Sums of squares for a spin-½ chain with XIX, XZ and ZZ terms

Each site n ∈ ℤ has a spin ½, with Pauli matrices Xₙ, Yₙ, Zₙ, and

H = Σₙ [−XₙXₙ₊₂ + XₙZₙ₊₁ + 0.5 ZₙZₙ₊₁].

Bound the ground-state energy per site, e, by writing H as a constant plus squares.

Bounds are rounded outwards (lower ones down, upper ones up), but values after ≈ are rounded to the nearest. Gaps come from the printed numbers.

Term by term, e ≥ −2.5. Anticommuting terms do better: (−X₁X₃ + 0.5Z₁Z₂ + X₂Z₃)² = 2.25, so e ≥ −1.5.

A square A†A has a nonnegative mean, and a Pauli string's lies in [−1, 1]. Write ≃ for equality once summed over translates.
A = 7 + 2Z₁X₂ + 3X₂Z₃ + 2Z₂Z₃ − 5X₁X₃ − Y₁Y₃ has A†A = 92 + 28Z₁X₂ + 42X₂Z₃ + 28Z₂Z₃ − 70X₁X₃ − 14Y₁Y₃ + 2Z₁Z₃ ≃ 92 + 42X₁Z₂ + 28Z₁X₂ + 28Z₁Z₂ − 70X₁X₃ − 14Y₁Y₃ + 2Z₁Z₃.
B = 11 + 6X₂Z₃ + 4Z₂Z₃ + 3X₃Z₄ + Y₁Y₃ − 7X₃X₅ has B†B = 232 + 132X₂Z₃ + 88Z₂Z₃ + 66X₃Z₄ − 42Z₄X₅ + 22Y₁Y₃ − 154X₃X₅ ≃ 232 + 198X₁Z₂ − 42Z₁X₂ + 88Z₁Z₂ − 154X₁X₃ + 22Y₁Y₃.
The summand of H is then ≃ (1/174) A†A + (1/261) B†B − 370/261 + (1/522) Z₁Z₂ − (2/261) X₁X₃ − (1/261) Y₁Y₃ − (1/87) Z₁Z₃, so e ≥ −370/261 − 1/522 − 2/261 − 1/261 − 1/87 = −251/174 ≈ −1.4425.

Matrix-product states of bond dimension χ give e ≤ −1.318 (χ = 2) and −1.3263 (χ = 4 to 32). From its unrounded means, the best has ⟨A†A⟩ = 3.566 and ⟨B†B⟩ = 21.1. With their weights these contribute 0.020 + 0.081 = 0.101 to its excess of about 0.116 over −251/174, and the leftover strings the rest. The best product state found has −1.3090, which puts the correlation energy at about 0.0173. Gaps to −1.3263 below are fractions of that.

A semidefinite program finds the best squares built from all strings, of limited length, in a window of sites, with leftover terms of H bounded by their size:

most factors | most sites spanned | window | strings | e ≥ | gap | time
1 | 1 | 4 | 13 | −2.119 | 46× | 0.01 s
1 | 1 | 12 | 37 | −2.119 | 46× | 0.02 s
2 | 2 | 4 | 40 | −1.448 | 703% | 0.01 s
2 | 2 | 10 | 112 | −1.369 | 247% | 0.09 s
2 | 3 | 6 | 100 | −1.362 | 206% | 0.07 s
3 | 3 | 4 | 112 | −1.448 | 703% | 0.04 s
3 | 3 | 6 | 208 | −1.357 | 177% | 0.3 s
2 | 3 | 10 | 184 | −1.344 | 102% | 0.7 s
3 | 3 | 8 | 304 | −1.3362 | 57% | 4 s
3 | 4 | 6 | 397 | −1.357 | 177% | 2 s

So −1.3362 ≤ e ≤ −1.3263. The lower bound comes from the row (3, 3, 8), by a separate certificate that is not printed.

uncertified mean | best row's optimum | trial state
XₙXₙ₊₂ | 0.694 | 0.693
XₙZₙ₊₁ | −0.500 | −0.488
ZₙZₙ₊₁ | −0.284 | −0.292
ZₙXₙ₊₁ | −0.497 | −0.485
YₙYₙ₊₂ | −0.159 | −0.107
ZₙZₙ₊₂ | 0.449 | 0.400